Ground-state conditions that use the Hamiltonian: 8 electrons in 6 orbitals of thionitrous acid with its H–S–N–O dihedral at 90°

Thionitrous acid (HNOS, SMILES SN=O), turned about its S–N bond so that the dihedral H–S–N–O is 90° (from 180°). Bond lengths in Å: S–N 1.68; N–O 1.20. We keep 8 electrons in 6 atom-centred combinations of RHF/6-31G* orbitals, and freeze the other 24. They are 1 = sp(S→N), 2 = sp(N→S), 3 = sp(N), 4 = p(N), 5 = p(O), 6 = p(S).

H = Σ h_pq E_pq + ½ Σ (pq|rs)(E_pq E_rs − δ_qr E_ps), where E_pq = a_p†a_q + b_p†b_q, and a and b annihilate up and down electrons. Our bounds are for this finite model, defined by these rounded integrals, with h_pq = h_qp, (pq|rs) = (qp|rs) = (rs|pq) and all others zero. Repulsion integrals under 3 were replaced by their mean field. All energies are in millihartree.
h11 = −3032, h22 = −4189, h33 = −3889, h44 = −3796, h55 = −2824, h66 = −2634, h12 = −462, h13 = −117, h14 = 7, h15 = 4, h16 = −4, h23 = −229, h24 = −3, h25 = 2, h26 = 3, h34 = −1, h36 = 84, h45 = −121, h56 = −1
(11|11) = 556, (11|22) = 445, (11|33) = 326, (11|44) = 349, (11|55) = 242, (11|66) = 446, (22|22) = 913, (22|33) = 636, (22|44) = 698, (22|55) = 369, (22|66) = 325, (33|33) = 805, (33|44) = 660, (33|55) = 342, (33|66) = 263, (44|44) = 737, (44|55) = 392, (44|66) = 275, (55|55) = 804, (55|66) = 205, (66|66) = 473
(12|12) = 21, (13|13) = 7, (14|14) = 3, (16|16) = 37, (23|23) = 50, (24|24) = 63, (34|34) = 87, (45|45) = 7
(11|12) = 41, (11|13) = −22, (11|23) = 28, (11|36) = −9, (11|45) = −4, (22|12) = 32, (22|13) = 7, (22|16) = 4, (22|23) = 50, (22|36) = −11, (22|45) = −15, (33|12) = −4, (33|13) = 31, (33|16) = −8, (33|23) = 5, (33|26) = −9, (33|45) = −17, (44|12) = 5, (44|13) = 18, (44|23) = 17, (44|24) = −3, (44|45) = −10, (55|13) = 9, (55|16) = 11, (55|23) = −20, (55|26) = 5, (55|45) = −9, (66|12) = 14, (66|13) = −18, (66|23) = 20, (66|36) = −3, (66|45) = −3
(12|13) = −3, (12|23) = 8, (12|36) = −4, (13|16) = −5, (13|23) = −7, (14|24) = 3, (14|34) = 6, (16|23) = −7, (23|26) = −3, (23|36) = −5, (23|45) = −5, (24|25) = −4, (24|34) = 36, (24|35) = −5, (25|34) = −4, (34|35) = −8

We want to raise a lower bound on the energy E of the lowest singlet by using that it is an eigenstate, and not just any state. The variational 2-RDM (two-electron reduced density matrix) lower bound, or bootstrap, is a semidefinite program. Its unknowns are the one- and two-body moments (expectation values), and it minimizes ⟨H⟩ under conditions that the true state meets. The moments that it finds, the minimizer, need not be those of any state. They can be taken real, and averaged over spin rotations. They obey the sum rules ⟨N⟩ = 8, ⟨E_pq N⟩ = 8⟨E_pq⟩ and ⟨S²⟩ = 0, with ⟨b_p†a_q S₊⟩ = 0 since S₊ = Σ a_p†b_p annihilates a singlet. The usual conditions are ⟨O†O⟩ ≥ 0 for every O that removes two electrons (the P condition), adds two (Q) or moves one (G), and each splits into a singlet and a triplet block by the spin of O. We first tried the removal, attachment and spin-flip conditions below on top of P, Q and G, with thresholds just under the exact ones, but together they closed under 1% of the gap. So, to give them more to do, we start with P alone. At each step we try further conditions, going on to larger ones, up to a limit, if none gains much. We shortlist them by their results, and from that list keep the cheapest that gains at least half as much as the best.

For orbital 1, say, n1 = E11, m1 = 2 − n1, q1 = n1 − 1, S1 is its spin, and z1 and s1 project on zero and single occupation. A configuration lists the number of electrons in each orbital. The upper bound comes from a trial state, here the lowest singlet eigenvector, at −16725.146. Its main configurations, with their weights rounded down, are 112112 39.8%, 022112 20.7%, 112022 11.3%, 202112 8.9%, 022022 7.9%, 112202 5.0%. Numbers are computed in floating point unless they are called proved. Proved bounds are rounded outwards. Unproved energies and gains can be off by 1 in their last digit, as we round them so that they add up. Working uses the printed numbers, an expectation value given without working uses the unrounded moments, and a 0 may be a small number rounded.

If O takes the state into sectors whose energies are all at least E + Δ, then ⟨O†[H, O]⟩ ≥ Δ⟨O†O⟩. With O a combination of single annihilators (removal) or creators (attachment), this is a matrix condition on the two-body moments, as in the extended Koopmans theorem. For spin flips, O is a combination of the a_p†b_q, and we add the same inequality for O†, which cancels the three-body terms.

We need proved thresholds Δ. The trial state proves E ≤ −16725.145, and P, Q and G prove these bounds on the neighbouring sectors, all rounded outwards.
Removing an electron gives a doublet, at least −16362.787. So removal energies are at least −16362.787 − (−16725.145) ≥ 362.
Adding an electron gives a doublet, at least −16588.142. So attachment energies are at least −16588.142 − (−16725.145) ≥ 137.
Flipping a spin gives a triplet, at least −16578.665. So spin-flip energies are at least −16578.665 − (−16725.145) ≥ 146.

Step 1. P alone gives −20078.792, which leaves a gap of 3353.646. We show a few of the moments, rounded, in units of 10⁻³. We mostly pick ones that differ a lot from the trial state's, or that a test below depends on.
moment | meaning | trial state | minimizer
m6 | holes in p(S) | 1 | 1949
s5 | p(O) singly occupied | 698 | 3689
z6 | p(S) empty | 1 | 949
q2q5 | excess electrons in sp(N→S) times excess electrons in p(O) | 54 | 9201
E21 | an electron from sp(S→N) to sp(N→S) | 961 | 1416
E23 | an electron from sp(N) to sp(N→S) | 8 | 1332
E54m3 | an electron from p(N) to p(O), times holes in sp(N) | 2 | 907
Against the trial state, the minimizer changes the terms of H that move no electrons by −1595.03. Among the others, it saves most on moving an electron from sp(N) to sp(N→S) (−961.02), then an electron from sp(S→N) to sp(N→S) (−539.37).

The largest Δ at which each condition holds in the trial state is 390 for removal, 167 for attachment and 187 for spin flips, and in the minimizer 574, −381 and −2. That leaves out the eigenvectors of the right-hand side's matrix with eigenvalues under 0.0001.

At each step we search separately for broken removal, attachment and spin-flip inequalities, and reserve up to two numbered tests for them in this step, and up to one in each later step, even if other kinds of test promise more. To find the other numbered tests, we scan thousands of simple inequalities at the minimizer, and pick a few that it breaks, favouring short ones with a large estimated gain. For contrast, we sometimes add one that it meets.

(1) This tests the energy of flipping a spin in p(O), with O = a5†b5. We write out the commutator's largest terms, with the moments as plain numbers, and add the others last.
⟨[O†, [H, O]]⟩ = ⟨182 E54 + 15 E54q2 − 17 E54m3 − 10 E54m4 + 5 E23E45 + 5 E23E54 + 4 E54q1 + …⟩ = 182(0.991) + 15(2.0317) − 17(0.9066) − 10(0.991) + 5(1.9366) + 5(1.6784) + 4(1.7254) + (−8.12) ≈ 202.37
⟨O†O + OO†⟩ = ⟨s5⟩ = 3.6889
With Δ = 146, ⟨[O†, [H, O]]⟩ − Δ⟨O†O + OO†⟩ = 202.37 − 146(3.6889) ≈ −336.21, which is impossible. The trial state gives 49.85.

(2) This tests the energy of adding an electron to p(S), with O = a6†.
⟨O†[H, O]⟩ = ⟨102.5 q5m6 − 473 z6 − 201.25 m6 + 162.5 q2m6 − 131.5 m3m6 + 137.5 q4m6 + 20 E23m6 + …⟩ = 102.5(5.1233) − 473(0.9494) − 201.25(1.9494) + 162.5(2.2319) − 131.5(2.2013) + 137.5(−1.3766) + 20(2.663) + 38.62 ≈ −340.43
⟨O†O⟩ = ⟨½ m6⟩ = 0.9747
With Δ = 137, ⟨O†[H, O]⟩ − Δ⟨O†O⟩ = −340.43 − 137(0.9747) ≈ −473.96, which is impossible. The trial state gives 0.35.

(3) An orbital that is empty or doubly occupied acts as a spin ½ (Anderson's pseudospin), which adding a pair flips. W = ¼[(n2 − 1)(n5 − 1) + (E25² + E52²)] is a product of the pseudospins of sp(N→S) and p(O). It is ¼ or −¾ if neither is singly occupied, and otherwise 0. So W ≤ ¼(1 − s5).
⟨¼(1 − s5) − W⟩ = ⟨¼ − ¼ s5 − ¼ q2q5 − ½ E52²⟩ = 250 − ¼(3689) − ¼(9201) − ½(0) = −2972.5, which is impossible. The trial state gives 64.

Erdahl's T1 condition is ⟨O†O + OO†⟩ ≥ 0 for any sum O of products of three annihilators. The three-body terms cancel. Braces limit O to some orbitals. Doublet or quartet limits O to that spin. We can ask that a few orbitals have a positive reduced density matrix, with only the electron numbers and spins that the other orbitals can complete. Its higher moments are new unknowns, shared with any other condition on those orbitals.
A condition's cost is its number of Lagrange multipliers: one for an equation or inequality, and r(r + 1)/2 for each spin block with r rows, which makes 2034 for P, Q and G. Its least eigenvalue is that of its matrix at the current minimizer, in the moments' units, with a row for each distinct product of operators. Its gain is the rise in the bound when we add it and solve again. A density matrix has a row for each allowed state. Higher moments are chosen to make the least eigenvalue as large as possible, even where kept conditions share them.
To search for good orbitals for a type of condition, we estimate the gains of many choices, solve with up to three of the most promising, and list the best. Other candidates may just take the orbitals of a numbered test. In all we solve with 14 conditions, and list 12.
condition | cost | least eigenvalue | gain
(3) alone | 1 | – | 409.591
(1) alone | 1 | – | 367.190
(2) alone | 1 | – | 203.249
density matrix of {2,5} | 15 | −1486 | 430.151
attachment energies ≥ 137 | 21 | – | 242.890
removal energies ≥ 362 | 21 | – | 0.000
quartet T1 on {1,2,4,5,6} | 55 | −1000 | 878.923
triplet Q | 120 | −1000 | 1666.387
singlet Q | 231 | −2958 | 2409.764
singlet G | 666 | −11875 | 3307.656
triplet G | 666 | −5937 | 2616.053
spin-flip energies ≥ 146 | 666 | – | 738.686
We keep triplet Q, and the gap falls to 1687.259.

Step 2.
moment | meaning | trial state | minimizer
q4 | excess electrons in p(N) | −125 | −685
z6 | p(S) empty | 1 | −943
S2·S5 | spin correlation of sp(N→S) and p(O) | −17 | −1759
S3·S6 | spin correlation of sp(N) and p(S) | 0 | −2565
E13 | an electron from sp(N) to sp(S→N) | −5 | 170

(4) This tests the energy of adding an electron to p(N), with O = a4†.
⟨O†[H, O]⟩ = ⟨−305.25 + 305.25 q4 − 194.25 q4q5 + 194.25 q5 + 333.25 q2 + 368.5 s4 − 173.75 q1q4 + …⟩ = −305.25 + 305.25(−0.6854) − 194.25(−0.9692) + 194.25(0.746) + 333.25(0.3704) + 368.5(0.3088) − 173.75(0.632) + 106.38 ≈ 52.51
⟨O†O⟩ = ⟨½ − ½ q4⟩ = 0.8427
With Δ = 137, ⟨O†[H, O]⟩ − Δ⟨O†O⟩ = 52.51 − 137(0.8427) ≈ −62.94, which is impossible. The trial state gives 35.71. Mixing in 62.94/98.65 ≈ 64% of the trial state would repair it, so alone it can close at most that much of the gap.

(5) X = m6 − q1, or 3 less the electrons in sp(S→N) and p(S), takes integer values, so X² ≥ X.
⟨X⟩ = ⟨m6 − q1⟩ = 53 − (−321) = 374
⟨X²⟩ = ⟨1 + m6 − s1 + 2 z6 − 2 q1m6⟩ = 1000 + 53 − 676 + 2(−943) − 2(362) = −2233
⟨½X(X − 1)⟩ = ½(−2233) − ½(374) = −1303.5, which is impossible. The trial state gives 124.

The stability condition is ⟨[O†, [H, O]]⟩ ≥ 0 for every combination O of the E_pq, which keeps N and S and so can't lower the energy.
We solve with 12 conditions, and list 10.
condition | cost | least eigenvalue | gain
(4) alone | 1 | – | 3.134
(5) for every choice of orbitals | 15 | – | 938.866
attachment energies ≥ 137 | 21 | – | 3.574
removal energies ≥ 362 | 21 | – | 0.000
quartet T1 on {1,2,3,4,5} | 55 | 0 | 0.000
singlet Q | 231 | −998 | 1632.472
triplet G | 666 | −1970 | 1214.328
spin-flip energies ≥ 146 | 666 | – | 1185.332
singlet G | 666 | −2951 | 1657.779
stability condition | 666 | – | 0.000
The last addition has cut the gain of attachment energies ≥ 137 from 242.890 to 3.574. We keep (5) for every choice of orbitals, and the gap falls to 748.393.

Step 3.
moment | meaning | trial state | minimizer
m6 | holes in p(S) | 1 | 476
s4 | p(N) singly occupied | 698 | −975
S4·S5 | spin correlation of p(N) and p(O) | −522 | 52
E23 | an electron from sp(N) to sp(N→S) | 8 | 123
E63q2 | an electron from sp(N) to p(S), times excess electrons in sp(N→S) | −1 | 390

(6) This tests the energy of adding an electron to sp(S→N), sp(N) and p(S), with O = −a1† + a3† + 2 a6†.
⟨O†[H, O]⟩ = ⟨−532.5 E63q5 + 1071.25 q1m6 − 957.75 m6 − 774 z3 − 581 E16m3 − 924.5 E63q2 + 518.5 E13q2 + …⟩ = −532.5(−0.937) + 1071.25(0.4271) − 957.75(0.476) − 774(−0.4796) − 581(−0.6351) − 924.5(0.3898) + 518.5(−0.5317) + (−637.63) ≈ −32.89
⟨O†O⟩ = ⟨½ − ½ q1 + ½ m3 + 2 m6 + E13 − 2 E63 + 2 E16⟩ = 2.2686
With Δ = 137, ⟨O†[H, O]⟩ − Δ⟨O†O⟩ = −32.89 − 137(2.2686) ≈ −343.69, which is impossible. The trial state gives 102.51. So alone it can close at most 343.69/446.2 ≈ 77% of the gap.

(7) An odd number of electrons in p(O) leaves a net spin. With Y = q5 and T = 2 S4 + S5, Y + 2Tz is odd, so its square is at least 1, and averaging over rotations gives 3Y² + 4T² ≥ 3.
⟨Y²⟩ = ⟨1 − s5⟩ = 1000 − 1429 = −429
⟨T²⟩ = ⟨3 s4 + ¾ s5 + 4 S4·S5⟩ = 3(−975) + ¾(1429) + 4(52) ≈ −1645
⟨3Y² + 4T² − 3⟩ = 3(−429) + 4(−1645) − 3000 = −10867, which is impossible. The trial state gives 19.4.

We solve with 12 conditions, and list 10.
condition | cost | least eigenvalue | gain
(6) alone | 1 | – | 10.489
(7) alone | 1 | – | 96.815
attachment energies ≥ 137 | 21 | – | 14.464
removal energies ≥ 362 | 21 | – | 6.085
(7) for every choice of orbitals | 30 | – | 120.530
quartet T1 on {1,2,3,4,5} | 55 | 0.04 | 0.000
singlet Q | 231 | −995 | 696.766
spin-flip energies ≥ 146 | 666 | – | 353.098
singlet G | 666 | −2222 | 718.913
triplet G | 666 | −1582 | 603.253
The last addition has raised the gain of attachment energies ≥ 137 from 3.574 to 14.464. We keep singlet Q, and the gap falls to 51.627.

Step 4.
moment | meaning | trial state | minimizer
m6 | holes in p(S) | 1 | 11
q1q5 | excess electrons in sp(S→N) times excess electrons in p(O) | −53 | −328
q2q4 | excess electrons in sp(N→S) times excess electrons in p(N) | −53 | −325
E23 | an electron from sp(N) to sp(N→S) | 8 | 42
E16m3 | an electron from p(S) to sp(S→N), times holes in sp(N) | 0 | 11
Against the trial state, the minimizer changes the terms of H that move no electrons by −57.81. Among the others, it saves most on moving an electron from sp(N) to sp(N→S) (−8.52), then an electron from p(N) to p(O) (−6.61).

(8) This tests the energy of flipping a spin in p(S), with O = a6†b6.
⟨[O†, [H, O]]⟩ = ⟨−61 E63 − 11 E16q5 + 7 E23E16 + 5 E16 − 8 E16m3 + 5 E26 − 5 E26q5 + …⟩ = −61(−0.0046) − 11(−0.0169) + 7(0.0156) + 5(−0.0177) − 8(0.0106) + 5(0.016) − 5(0.014) + 0.04 ≈ 0.45
⟨O†O + OO†⟩ = ⟨m6 − 2 z6⟩ = 0.0085
With Δ = 146, ⟨[O†, [H, O]]⟩ − Δ⟨O†O + OO†⟩ = 0.45 − 146(0.0085) ≈ −0.79, which is impossible. The trial state gives 0.07.

(9) Let F be the part of H on sp(S→N) and p(N), with the mean field of electrons outside (1 in orbital 2, 2 in orbital 3, 1 in orbital 5, 2 in orbital 6), which makes h11 = −855.5, h44 = −958 and h14 = 7.
Diagonalizing it for each number of electrons and spin that can occur there, and rounding down to eighths, shows that F is at least: (0, 0) 0, (1, ½) −958.5, (2, 0) −1462.25, (2, 1) −1467.5, (3, ½) −1418.625, (4, 0) −944.
With X = n1 + n4 − 2 and T = S1 + S4, it follows that F ≥ L = −1464 − 236 X + 248 X² − 3 T². This is a subsystem constraint.
As plain numbers, the minimizer has ⟨F⟩ = −1078.62, ⟨X⟩ = −0.2742, ⟨X²⟩ = 1.2892 and ⟨T²⟩ = 1.0579, so ⟨F − L⟩ = −1078.62 + 1464 + 236(−0.2742) − 248(1.2892) + 3(1.0579) ≈ 4.12, so it holds. The trial state gives 42.08.

We solve with 10 conditions, and list 8.
condition | cost | least eigenvalue | gain
(8) alone | 1 | – | 0.101
(9) alone | 1 | – | 0.000
removal energies ≥ 362 | 21 | – | 0.000
attachment energies ≥ 137 | 21 | – | 0.011
quartet T1 on {1,2,3,4,5} | 55 | 0 | 0.000
spin-flip energies ≥ 146 | 666 | – | 0.154
triplet G | 666 | −28 | 5.489
singlet G | 666 | −195 | 46.357
We keep singlet G, and the gap falls to 5.270.

Step 5. The unit is now 10⁻⁴.
moment | meaning | trial state | minimizer
z3 | sp(N) empty | 27 | 48
S1·S5 | spin correlation of sp(S→N) and p(O) | 160 | 437
S2·S4 | spin correlation of sp(N→S) and p(N) | 162 | 442
S3·S5 | spin correlation of sp(N) and p(O) | 0 | −12
E43² | a pair from sp(N) to p(N) | −428 | −548

(10) The spin of sp(N) can't pair fully with p(O) and p(S) at once. They have spin j ≤ 1, and its product with a spin ½ is at least −(j + 1)/2. So S3·(S5 + S6) ≥ −s3.
⟨s3 + S3·S5 + S3·S6⟩ = −3 + (−12) + 2 = −13, which is impossible. The trial state gives 11.2. So alone it can close at most 13/24.2 ≈ 54% of the gap.

We solve with 9 conditions, and list 7.
condition | cost | least eigenvalue | gain
(10) alone | 1 | – | 0.073
removal energies ≥ 362 | 21 | – | 0.000
attachment energies ≥ 137 | 21 | – | 0.000
quartet T1 on {1,2,3,4,5} | 55 | 1.5 | 0.000
density matrix of {3,5,6} | 91 | −1.1 | 0.142
triplet G | 666 | −150 | 2.470
spin-flip energies ≥ 146 | 666 | – | 0.411
The last addition has raised the gain of spin-flip energies ≥ 146 from 0.154 to 0.411. We keep triplet G, and the gap falls to 2.800.

How much does the threshold matter? The least spin-flip energy, from the sectors' lowest eigenvalues, is 168.2. We impose the spin-flip condition with several thresholds, valid or not.
Δ | bound at the start | with our other additions
96 | −19486.871 | −16727.946
146 | −19340.106 | −16727.946
192 | −19198.481 | −16727.826
207 | −19148.341 | −16712.727
287 | −18763.226 | over 100 above the trial state
From Δ = 207 on, a result lies above the trial state's −16725.146. So a threshold that is only guessed can give a false bound.

T2 is like T1, but for products of a creator followed by two annihilators. T2′ extends T2 by letting each of its two squares add its own single annihilators, on any of the same orbitals, to O.
Our five additions cost 1698. Leaving out each addition in turn would lose 0.766, 0.000, 11.812, 43.338 and 2.470. So (5) for every choice of orbitals could now be dropped. For comparison, P, Q and G leave 2.800 alone, or 0.027 with all of T2′.

For the conditions that we kept, the Lagrange multipliers write H as a constant plus terms with nonnegative expectation values (a sum-of-squares certificate, too long to print). Rounding them and the trial state, checking in exact arithmetic and rounding the result outwards proves −16727.946 ≤ E ≤ −16725.145.
Evaluating the certificate in the trial state shows where the remaining gap is, rounded so as to add up: 0.078 in P, 0.457 in triplet Q, 0.394 in singlet Q, 1.429 in singlet G and 0.442 in triplet G. The other condition has under 0.001.